Order of two Bloch levels at X in a rectangular lattice with plane group pm

A particle in the infinite continuum has H = −∇² + V, with

V = 0.4 C₁ − 0.4 C₂ − 0.5 C₃
C₁ = sin y
C₂ = cos x cos y
C₃ = cos x sin y

The coordinates are the phases bᵢ·r of the cell's reciprocal basis, so ∇² = ∂x² + 0.75∂y², with energies in units of ħ²b₁²/2m. Reciprocal vectors G = (h, j) have integer entries, and |G|² = h² + 0.75j².

At Bloch vector k = (1/2, 0), sector A is odd under (x, y) → (−x, y). Sector B is even under (−x, y). Bound their lowest levels, E_A and E_B, and Δ = E_B − E_A.

Bounds are rounded outwards (lower ones down, upper ones up). Percentages and bounds on Δ come from the printed numbers.

Term by term V ≥ −(0.4×1 + 0.4×1 + 0.5×1) = −1.3, and subdividing the cell proves V ≥ v = −0.985.

Sector A has symmetrized waves of kinetic energy 0.25, 1, 1, …, of which ten are needed.

function | kinetic energy t | mean square
f₁ = sin(x/2) | 0.25 | 1/2
f₂ = sin(x/2) sin y | 1 | 1/4
f₃ = sin(x/2) cos y | 1 | 1/4
f₄ = sin(3x/2) | 2.25 | 1/2
f₅ = sin(3x/2) sin y | 3 | 1/4
f₆ = sin(3x/2) cos y | 3 | 1/4
f₇ = sin(x/2) sin 2y | 3.25 | 1/4
f₈ = sin(x/2) cos 2y | 3.25 | 1/4
f₉ = sin(3x/2) sin 2y | 5.25 | 1/4
f₁₀ = sin(3x/2) cos 2y | 5.25 | 1/4

C₁f₁ = f₂
C₂f₁ = −(1/2) f₃ + (1/2) f₆
C₃f₁ = −(1/2) f₂ + (1/2) f₅
Vf₁ = 0.65 f₂ + 0.2 f₃ − 0.25 f₅ − 0.2 f₆
C₁f₂ = (1/2) f₁ − (1/2) f₈
C₂f₂ = −(1/4) f₇ + (1/4) f₉
C₃f₂ = −(1/4) f₁ + (1/4) f₄ + (1/4) f₈ − (1/4) f₁₀
Vf₂ = 0.325 f₁ − 0.125 f₄ + 0.1 f₇ − 0.325 f₈ − 0.1 f₉ + 0.125 f₁₀

So f₁ has energy θ = 0.25, and squared couplings (after normalization) w₂ = 0.65²/2 = 0.21125, w₃ = 0.2²/2 = 0.02, w₅ = 0.25²/2 = 0.03125 and w₆ = 0.2²/2 = 0.02. Orthogonal to f₁ and f₂, H ≥ t + v ≥ 1 − 0.985 = 0.015. So E = −0.123 is a lower bound if the Schur complement of H − E on f₁ and f₂ is nonnegative. Each other function lowers that by at most the product of its couplings over t + v − E, which leaves 1/2 × [[a, b], [b, c]], with
a = 0.373 − 0.02/0.138 − 0.05125/2.138 ≥ 0.2041
c = 0.5615 − 0.015625/1.388 − 0.0578125/2.388 − 0.0128125/4.388 ≥ 0.5231
b = 0.325
As a > 0 and ac ≥ b², E_A ≥ −0.123. From above, f₁ + u f₂ has energy (0.25 + 0.65 u + 0.5 u²)/(1 + 0.5 u²), and u = −0.67 gives E_A ≤ 0.032.

Sector B starts at t = 0.25, 1, 1, …, of which ten are needed.

function | t | mean square
g₁ = cos(x/2) | 0.25 | 1/2
g₂ = cos(x/2) cos y | 1 | 1/4
g₃ = cos(x/2) sin y | 1 | 1/4
g₄ = cos(3x/2) | 2.25 | 1/2
g₅ = cos(3x/2) cos y | 3 | 1/4
g₆ = cos(3x/2) sin y | 3 | 1/4
g₇ = cos(x/2) cos 2y | 3.25 | 1/4
g₈ = cos(x/2) sin 2y | 3.25 | 1/4
g₉ = cos(3x/2) cos 2y | 5.25 | 1/4
g₁₀ = cos(3x/2) sin 2y | 5.25 | 1/4

C₁g₁ = g₃
C₂g₁ = (1/2) g₂ + (1/2) g₅
C₃g₁ = (1/2) g₃ + (1/2) g₆
Vg₁ = −0.2 g₂ + 0.15 g₃ − 0.2 g₅ − 0.25 g₆
C₁g₂ = (1/2) g₈
C₂g₂ = (1/4) g₁ + (1/4) g₄ + (1/4) g₇ + (1/4) g₉
C₃g₂ = (1/4) g₈ + (1/4) g₁₀
Vg₂ = −0.1 g₁ − 0.1 g₄ − 0.1 g₇ + 0.075 g₈ − 0.1 g₉ − 0.125 g₁₀

Here θ = 0.25, and w₂ = 0.2²/2 = 0.02, w₃ = 0.15²/2 = 0.01125, w₅ = 0.2²/2 = 0.02 and w₆ = 0.25²/2 = 0.03125. Keeping g₁ and g₂, with E = −0.033 below 1 − 0.985:
a = 0.283 − 0.01125/0.048 − 0.05125/2.048 ≥ 0.0236
c = 0.5165 − 0.01/1.298 − 0.0078125/2.298 − 0.0128125/4.298 ≥ 0.5024
b = −0.1
As a > 0 and ac ≥ b², E_B ≥ −0.033. From above, g₁ + u g₂ has energy (0.25 − 0.2 u + 0.5 u²)/(1 + 0.5 u²), and u = 0.26 gives E_B ≤ 0.225.

So far −0.065 ≤ Δ ≤ 0.348, which leaves the order open. Now let P project on a sector's n functions of least kinetic energy, listed above or not. Ritz's upper bound ignores the rest. Schur's lower bound keeps the couplings to them, but lowers V to −0.985 among them. Aronszajn's lowers W = V + 0.985 ≥ 0 to WP(PWP)⁻¹PW, and also bounds the second level, which Temple's inequality needs.

sector | n | Ritz (upper) | Schur | Aronszajn | Temple | (upper − best lower)/splitting | time
A | 1 | 0.25 | −0.38 | −0.24 | no bound | 238% | 2 ms
A | 3 | 0.016 | −0.024 | −0.020 | −0.073 | 18% | 2 ms
A | 8 | −0.0116 | −0.0136 | −0.0135 | −0.0203 | 0.92% | 2 ms
A | 19 | −0.01319223 | −0.01319317 | −0.01319315 | −0.01320400 | 0.00045% | 2 ms
B | 1 | 0.25 | −0.09 | −0.06 | no bound | 151% | 2 ms
B | 3 | 0.211 | 0.183 | 0.183 | 0.133 | 14% | 2 ms
B | 8 | 0.19283 | 0.19222 | 0.19223 | 0.18941 | 0.29% | 2 ms
B | 19 | 0.19233570 | 0.19233537 | 0.19233538 | 0.19233067 | 0.00016% | 2 ms

Hence 0.20552761 ≤ Δ ≤ 0.20552885, and A is lower. Among all the levels at this k (uncertified), E_A is band 1 and E_B is band 2.

First-order perturbation theory gives Δ = 0, missing the splitting. Second order gives 0.25 − 0.23125/0.75 − 0.05125/2.75 ≈ −0.0770 for A, which is provably too low, by about 31% of |Δ|. For B it gives 0.25 − 0.03125/0.75 − 0.05125/2.75 ≈ 0.1897, which is provably too low, by about 1.3% of |Δ|.

Against E_B ≈ 0.192335, at n = 8 the Ritz value, 0.192826, is 0.000491 too high and the Schur bound, 0.192223, is 0.000112 too low. The omitted part of the state has mean kinetic energy 5.4 and mean potential −0.04 (uncertified), where the bound assumes −0.985. Giving every omitted function the least of their kinetic energies, 5.25, makes the Schur bound 0.192186, which multiplies its error by 1.3. Using the floor −1.3 instead makes the Schur bound 0.192173, which multiplies its error by 1.4.